Bounds from closed walks for the attractive Hubbard model on the square-octagon lattice at n = 1

Spin-½ electrons move on an infinite two-dimensional lattice with sites A, B, C and D in each cell. Each cell's bonds, with the far end's cell offset in brackets, are of two types:
  α (in squares): A–B, A–D, B–C, C–D
  β (between squares): A–C(1,0), B–D(0,1)
Each site has three bonds.

  H = −Σ_bonds t T_ij + Σ_sites U d_i,

with T_ij = Σ_σ (c†_iσ c_jσ + h.c.), n_i = n_i↑ + n_i↓ and d_i = n_i↑ n_i↓. Here t = 1 and U = −4. There is n = 1 electron per site, and e is the ground-state energy per site. What do closed walks prove about e and ⟨d⟩?

Bounds are rounded outwards (lower ones down, upper ones up). Gaps come from the printed bounds, as does the percentage after “at least”, which is rounded down.

The Langer–Mattis bound. The lattice is bipartite, so averaging over particle–hole conjugation makes every ⟨n_iσ⟩ = ½. Then b_iσ = (2n_i,−σ − 1)c_iσ has {b, b†} = 1 and ⟨{c, b†}⟩ = 0, so c and b obey Pauli's principle as two orbitals would. Since d = (c†b + b†c)/4 + n_σ/2, H is quadratic in them apart from U/4 per site, and a level ε of the hopping matrix gives the block [[ε, −0.5], [−0.5, 0]] for each spin. Filling the negative levels gives
  e ≥ −1 − avg √(ε² + 1),
where avg is the mean over that matrix's spectrum. The Fermi sea in a staggered potential ±Δ, averaged over its sign, has ⟨d_i⟩ = ¼ + m_i², m_i being its staggered shift of ⟨n_i↑⟩. With |U|m² ≥ 2Δm − Δ²/|U|,
  e ≤ −1 + Δ²/4 − avg √(ε² + Δ²).

At wave vector k the levels solve ε⁴ − 6ε² + (4 cos k₁ + 4 cos k₂)ε + 1 − 2 cos(k₁ + k₂) − 2 cos(k₁ − k₂) = 0. Let w count the walks of j steps to each site. Then Σw², averaged over the start, is M_2j = avg ε^2j.
  From A (and likewise B, C and D), by j:
    1: 1 on B, D, C(1,0). Σw² = 3.
    2: 3 on A; 2 on C; 1 on B(0,−1), D(0,1), B(1,0), D(1,0). Σw² = 17.
    3: 6 on B, D; 5 on C(1,0); 2 on A(−1,0), A(1,0); 1 on A(0,−1), C(0,−1), A(0,1), C(0,1), B(1,−1), D(1,1). Σw² = 111.
    4: 17 on A; 14 on C; 8 on B(0,−1), D(0,1), B(1,0), D(1,0); 2 on B(−1,0), D(−1,0), D(0,−1), B(0,1), C(1,−1), C(1,1), C(2,0); 1 on A(−1,−1), A(−1,1), A(1,−1), A(1,1). Σw² = 773.
    5: 39 on B, D; 33 on C(1,0); 18 on A(−1,0), A(1,0); 12 on A(0,−1), A(0,1); 11 on 4 sites; 4 on C(−1,0); 3 on 4 sites; 2 on 4 sites; 1 on 4 sites. Σw² = 5623.
    6: 111 on A; 96 on C; 62 on 4 sites; 26 on C(1,−1), C(1,1); 25 on 4 sites; 22 on C(2,0); 15 on 4 sites; 4 on 4 sites; 3 on 4 sites; 2 on 4 sites; 1 on 4 sites. Σw² = 42269.
So M_2 = 3, M_4 = 17, M_6 = 111, M_8 = 773, M_10 = 5623 and M_12 = 42269.

In x = ε², the square root has negative even derivatives and positive odd ones. So Gauss's quadrature overestimates its mean, and Radau's, with an extra node at x = 0, underestimates it.
  One Gauss node, at M_2: e ≥ −1 − √(3 + 1) ≥ −3.0000.
  One Radau node, at M_4/M_2 = 17/3 with weight M_2²/M_4 = 9/17, and Δ = 1.5: −1 + 0.5625 − (8/17) × 1.5 − (9/17)√(17/3 + 2.25) gives e ≤ −2.6329.
More nodes are zeros of the orthogonal polynomials P_(j+1) = εP_j − a_j P_(j−1), with a_j = 3, 8/3, 11/6, 51/22, 562/187, 7337/4777. Each sum is of weight × square root, and its bound is certified from unrounded values.
  Gauss, to M_6: 2x² − 15x + 11 = 0 at 0.82383 and 6.67617; 0.62815 × 1.35049 + 0.37185 × 2.77059 ≈ 1.87855, so e ≥ −2.8786.
  Radau, to M_8, Δ = 1.45: 11x² − 108x + 205 = 0 at 2.57183 and 7.24636; 0.33171 × 1.45000 + 0.39420 × 2.16202 + 0.27409 × 3.05759 ≈ 2.17130, so e ≤ −2.6456.
  Gauss, to M_10: 17x³ − 218x² + 700x − 281 = 0 at 0.46683, 4.51583 and 7.84088; 0.51370 × 1.21113 + 0.31663 × 2.34858 + 0.16967 × 2.97336 ≈ 1.87028, so e ≥ −2.8703.
  Radau, to M_12, Δ = 1.44: 281x³ − 4035x² + 15808x − 12688 = 0 at 1.07602, 5.17568 and 8.10773; 0.21028 × 1.44000 + 0.35691 × 1.77472 + 0.30462 × 2.69245 + 0.12819 × 3.19082 ≈ 2.16542, so e ≤ −2.6470.
Walks of 16 steps give −2.8694 ≤ e ≤ −2.6471, and of 24 or 32 steps give −2.8691 ≤ e ≤ −2.6471, in <0.1 s. By Radau's rule the lower formula is at most −2.8690.

Anderson's bound instead spreads one cell of H − μN over equivalent terms of an operator h on the sites A00 B00 C00 D00 D01 C10, numbered from 1, and takes its lowest level over all particle numbers. Sites are named by position, so B10 is site B of cell (1,0). The best weights, at μ = −2, round to
  h = −1.77 T_12 − 1.96(T_14 + T_23)/2 − 0.27 T_34 − 2(T_16 + T_25)/2 − 13.24(d_1 + d_2)/2 − 1.6(d_3 + d_4)/2 − 1.16(d_5 + d_6)/2 + 6.62(n_1 + n_2)/2 + 0.8(n_3 + n_4)/2 + 0.58(n_5 + n_6)/2.
With 0, 1, 2, … electrons the lowest levels are about 0.00, −0.68, −2.71, −2.91, −3.53, −3.48, −3.713, −3.48, −3.53, −2.91, −2.71, −0.68, 0.00. The proved minimum gives e ≥ [−3.7135 − 2 × 4]/4 ≥ −2.9284.
Below, U varies, and the best bounds' gap is relative to U/2 minus the upper bound.
U | Langer–Mattis | cluster | upper bound | gap
−1 | −1.7629 | −1.9711 | −1.7181 | 3.7%
−2 | −2.1016 | −2.2629 | −1.9816 | 12%
−4 | −2.8691 | −2.9284 | −2.6471 | 34%
−8 | −4.5935 | −4.5366 | −4.3598 | 49%
−16 | −8.3472 | −8.2664 | −8.1855 | 44%
The cluster is better at U = −8 and −16. At large |U| the two formulas tend to U/2 − 6/|U| and U/2 − 3/|U|.

At U = −4, a matrix-product state of bond dimension 120 on independent strips improves the upper bound to −2.6674, so at least 9% of the gap between the two 32-step bounds lies on the upper side. Thus −2.8691 ≤ e ≤ −2.6674. The lower bound comes from walks of 32 steps, by a separate certificate that is not shown. Since e is concave in U with slope ⟨d⟩, the chord to U = −1 gives ⟨d⟩ ≥ (−1.7629 + 2.6674)/3 ≥ 0.301, and that to U = −16 gives ⟨d⟩ ≤ (−2.6674 + 8.2664)/12 ≤ 0.467. Uncertified, the lower formula's slope is 0.405, and the best trial state has 0.394.